The saturation field of the spin-(1, ½) Heisenberg dimerized J₁–J₂ chain

Each cell n ∈ ℤ has spins aₙ and bₙ of lengths 1 and ½ (ħ = 1), and

H = H₀ − h Sᶻ_total, with H₀ = Σₙ [−aₙ·bₙ + 1.5 bₙ·aₙ₊₁ + 0.5 (aₙ·aₙ₊₁ + bₙ·bₙ₊₁)].

Bracket h_sat, the least h at which the polarized state is a ground state.

Bounds are rounded outwards (lower ones down, upper ones up), but values after ≈ are rounded to the nearest.

The polarized state has ⟨H₀⟩ = −1/2 + 1.5 × 1/2 + 0.5 × 1 + 0.5 × 1/4 = 0.875 per cell. A magnon (one spin lowered by a step) of momentum k costs an eigenvalue of h + T, where the Hermitian matrix T has

T_aa = −1.25 + cos k, T_bb = −1 + 0.5 cos k, T_ab = √2 (−0.5 + 0.75 e^(−ik)).

With u = cos k, det(h + T) = h² + 1.5uh − 2.25h + 0.5u² − 0.125u − 0.375. This is h(h − 0.75) at k = 0 and h² − 3.75h + 0.25 at k = π. Over all k, the largest root in h occurs at k = π. Below it a magnon lowers the energy, so h_sat ≥ h₁ = (15 + √209)/8 ≈ 3.68210.

For each spin let ν = s − Sᶻ and β = S⁺/√(2s). Then, summing the quadratic form over sites, H = const + β†(h + T)β + V, with

V = Σₙ [−ν(aₙ)ν(bₙ) + 1.5 ν(bₙ)ν(aₙ₊₁) + 0.5 [ν(aₙ)ν(aₙ₊₁) + ν(bₙ)ν(bₙ₊₁)] + (h − 1.25) ν(aₙ)(ν(aₙ) − 1)/2].

Magnons attract through ν(aₙ)ν(bₙ), so h₁ might not suffice.

From above, H is the sum of the translates of

K = −a₂·b₂ + (3/4) (b₁·a₂ + b₂·a₃) + (1/2) (a₂·a₃ + b₁·b₂) − h[(1/2) (aᶻ₂ + aᶻ₃ + bᶻ₁ + bᶻ₂)],

whose polarized state lies below all its states with 1, 2, 3 and 4 magnons beyond h ≈ 3.6863, 3.072, 2.455 and 1.536 respectively (no larger number needs more than the highest of these), so h_sat ≤ 3.6863. Adding to K the best terms that cancel between translates gives 3.68211.

So 3.68210 ≤ h_sat ≤ 3.68211, which is within 0.00001 of h₁. The upper bound comes from K with the best terms added, by a separate certificate that is not printed.

With coupling g on aₙ·aₙ₊₁ + bₙ·bₙ₊₁, the cluster b₁…a₄ confirms each h₁ as h_sat to 0.00001:

g | h₁ | reached at
0.25 | (9 + √201)/8 ≈ 2.8972 | k = π
0.75 | 4.5 | k = π
1 | (27 + √249)/8 ≈ 5.3475 | k = π
1.5 | (39 + √321)/8 ≈ 7.1146 | k = π
2 | (51 + 5√17)/8 ≈ 8.9519 | k = π